Temple's inequality for a lattice exciton on the complete bipartite graph of 3 + 4 sites

The bonds ⟨ij⟩ are 1–4, 1–5, 1–6, 1–7, 2–4, 2–5, 2–6, 2–7, 3–4, 3–5, 3–6, 3–7. An electron hops with amplitude −t and a hole with −t′. They have energy U on the same site and V on bonded sites. Enclose the lowest eigenvalue E₀ for
  (a) t = 3; t′ = 4; U = −12; V = 0
  (b) t = 3; t′ = 2; U = −4; V = 0
  (c) t = 1; t′ = 1; U = −2; V = −1

Bounds on energies and overlaps are rounded outwards (lower ones down, upper ones up). Percentages come from the rounded numbers as printed.

(a) Let ψ depend on the particles' sites, in the order named. No off-diagonal element is positive, so by Perron–Frobenius some ground state is nonnegative and has every symmetry. Up to the site permutations (4 5 6 7), (1 2), (1 3) and (4 5), the amplitudes (with their weights) are ψ₁ on [1,1] (3), ψ₂ on [1,2] (6), ψ₃ on [1,4] (12), ψ₄ on [4,1] (12), ψ₅ on [4,4] (4), ψ₆ on [4,5] (12). The weight w counts the configurations that share an amplitude. H is symmetric for the squared norm Σ wψ², and ⟨H⟩ = Σ wψ(Hψ)/Σ wψ². On the amplitudes, H acts as
  (Hψ)₁ = −12ψ₁ − 16ψ₃ − 12ψ₄
  (Hψ)₂ = −16ψ₃ − 12ψ₄
  (Hψ)₃ = −4ψ₁ − 8ψ₂ − 3ψ₅ − 9ψ₆
  (Hψ)₄ = −3ψ₁ − 6ψ₂ − 4ψ₅ − 12ψ₆
  (Hψ)₅ = −9ψ₃ − 12ψ₄ − 12ψ₅
  (Hψ)₆ = −9ψ₃ − 12ψ₄

Delete row and column 3. What is left maps (4, 2, 3, 4, 2) to (−84, −36, −64, −84, −36), so none of its levels is below the smallest entry-by-entry ratio of the second vector to the first (Barta). By interlacing, the second level of these equations is at least β = −64/3. Then ⟨(H − E₀)(H − β)⟩ ≥ 0 gives E₀ ≥ ⟨H⟩ − σ²/(β − ⟨H⟩), for a state of variance σ² with ⟨H⟩ < β (Temple), while E₀ ≤ ⟨H⟩.

ψ = (4, 2, 2, 2, 3, 2) has Hψ = (−104, −56, −59, −60, −78, −42), and
  ⟨ψ|ψ⟩ = 48 + 24 + 48 + 48 + 36 + 48 = 252
  ⟨ψ|Hψ⟩ = −1248 − 672 − 1416 − 1440 − 936 − 1008 = −6720
  ⟨Hψ|Hψ⟩ = 32448 + 18816 + 41772 + 43200 + 24336 + 21168 = 181740
So ⟨H⟩ = −6720/252 = −80/3 ≤ −26.6666 and σ² = 181740/252 − (6720/252)² ≈ 10.0794. In terms of the three sums, Temple's bound is (β⟨ψ|Hψ⟩ − ⟨Hψ|Hψ⟩)/(β⟨ψ|ψ⟩ − ⟨ψ|Hψ⟩), so E₀ ≥ [−(64/3)·(−6720) − 181740]/[−(64/3)·252 + 6720] = −9595/336 ≥ −28.5566.

ψ = (15, 8, 8, 8, 11, 6) has Hψ = (−404, −224, −211, −209, −300, −168), and
  ⟨ψ|ψ⟩ = 675 + 384 + 768 + 768 + 484 + 432 = 3511
  ⟨ψ|Hψ⟩ = −18180 − 10752 − 20256 − 20064 − 13200 − 12096 = −94548
  ⟨Hψ|Hψ⟩ = 489648 + 301056 + 534252 + 524172 + 360000 + 338688 = 2547816
So ⟨H⟩ = −94548/3511 ≤ −26.9290 and σ² = 2547816/3511 − (94548/3511)² ≈ 0.4914. Then E₀ ≥ [−(64/3)·(−94548) − 2547816]/[−(64/3)·3511 + 94548] ≥ −27.0169. This state's squared overlap with the ground state is at least (β − ⟨H⟩)/(β − E₀) (Eckart), and so by the lower bound at least 0.984.

Hence −27.0169 ≤ E₀ ≤ −26.9290, a gap of 0.59% of the trial energy's depth below the best unsymmetrized configuration (at −12). Numerically (uncertified) E₀ ≈ −26.9400, so the lower bound has 87% of the slack.

(b) Now
  (Hψ)₁ = −4ψ₁ − 8ψ₃ − 12ψ₄
  (Hψ)₂ = −8ψ₃ − 12ψ₄
  (Hψ)₃ = −2ψ₁ − 4ψ₂ − 3ψ₅ − 9ψ₆
  (Hψ)₄ = −3ψ₁ − 6ψ₂ − 2ψ₅ − 6ψ₆
  (Hψ)₅ = −9ψ₃ − 6ψ₄ − 4ψ₅
  (Hψ)₆ = −9ψ₃ − 6ψ₄

Delete row and column 4. What is left maps (3, 2, 3, 3, 2) to (−36, −24, −41, −39, −27), so β = −41/3.

ψ = (3, 2, 2, 2, 2, 2) has Hψ = (−52, −40, −38, −37, −38, −30), and
  ⟨ψ|ψ⟩ = 27 + 24 + 48 + 48 + 16 + 48 = 211
  ⟨ψ|Hψ⟩ = −468 − 480 − 912 − 888 − 304 − 720 = −3772
  ⟨Hψ|Hψ⟩ = 8112 + 9600 + 17328 + 16428 + 5776 + 10800 = 68044
So ⟨H⟩ = −3772/211 ≤ −17.8767 and σ² = 68044/211 − (3772/211)² ≈ 2.9042. Then E₀ ≥ [−(41/3)·(−3772) − 68044]/[−(41/3)·211 + 3772] = −9896/533 ≥ −18.5667.

ψ = (16, 12, 11, 11, 12, 9) has Hψ = (−284, −220, −197, −198, −213, −165), and
  ⟨ψ|ψ⟩ = 768 + 864 + 1452 + 1452 + 576 + 972 = 6084
  ⟨ψ|Hψ⟩ = −13632 − 15840 − 26004 − 26136 − 10224 − 17820 = −109656
  ⟨Hψ|Hψ⟩ = 241968 + 290400 + 465708 + 470448 + 181476 + 326700 = 1976700
So ⟨H⟩ = −109656/6084 = −3046/169 ≤ −18.0236 and σ² = 1976700/6084 − (109656/6084)² ≈ 0.0487. Then E₀ ≥ [−(41/3)·(−109656) − 1976700]/[−(41/3)·6084 + 109656] ≥ −18.0349. This state's squared overlap with the ground state is at least 0.997.

Hence −18.0349 ≤ E₀ ≤ −18.0236, a gap of 0.081% of the trial energy's depth below the best unsymmetrized configuration (at −4). Numerically E₀ ≈ −18.0265, so the lower bound has 74% of the slack.

(c) Now
  (Hψ)₁ = −2ψ₁ − 4ψ₃ − 4ψ₄
  (Hψ)₂ = −4ψ₃ − 4ψ₄
  (Hψ)₃ = −ψ₁ − 2ψ₂ − ψ₃ − ψ₅ − 3ψ₆
  (Hψ)₄ = −ψ₁ − 2ψ₂ − ψ₄ − ψ₅ − 3ψ₆
  (Hψ)₅ = −3ψ₃ − 3ψ₄ − 2ψ₅
  (Hψ)₆ = −3ψ₃ − 3ψ₄

Delete row and column 4. What is left maps (4, 3, 4, 3, 2) to (−24, −16, −23, −18, −12), so β = −6.

ψ = (4, 3, 3, 3, 3, 2) has Hψ = (−32, −24, −22, −22, −24, −18), and
  ⟨ψ|ψ⟩ = 48 + 54 + 108 + 108 + 36 + 48 = 402
  ⟨ψ|Hψ⟩ = −384 − 432 − 792 − 792 − 288 − 432 = −3120
  ⟨Hψ|Hψ⟩ = 3072 + 3456 + 5808 + 5808 + 2304 + 3888 = 24336
So ⟨H⟩ = −3120/402 = −520/67 ≤ −7.7611 and σ² = 24336/402 − (3120/402)² ≈ 0.3012. Then E₀ ≥ [−6·(−3120) − 24336]/[−6·402 + 3120] = −468/59 ≥ −7.9323.

ψ = (11, 8, 8, 8, 8, 6) has Hψ = (−86, −64, −61, −61, −64, −48), and
  ⟨ψ|ψ⟩ = 363 + 384 + 768 + 768 + 256 + 432 = 2971
  ⟨ψ|Hψ⟩ = −2838 − 3072 − 5856 − 5856 − 2048 − 3456 = −23126
  ⟨Hψ|Hψ⟩ = 22188 + 24576 + 44652 + 44652 + 16384 + 27648 = 180100
So ⟨H⟩ = −23126/2971 ≤ −7.7839 and σ² = 180100/2971 − (23126/2971)² ≈ 0.0300. Then E₀ ≥ [−6·(−23126) − 180100]/[−6·2971 + 23126] ≥ −7.8008. This state's squared overlap with the ground state is at least 0.990.

Hence −7.8008 ≤ E₀ ≤ −7.7839, a gap of 0.29% of the trial energy's depth below the best unsymmetrized configuration (at −2). Numerically E₀ ≈ −7.7862, so the lower bound has 86% of the slack.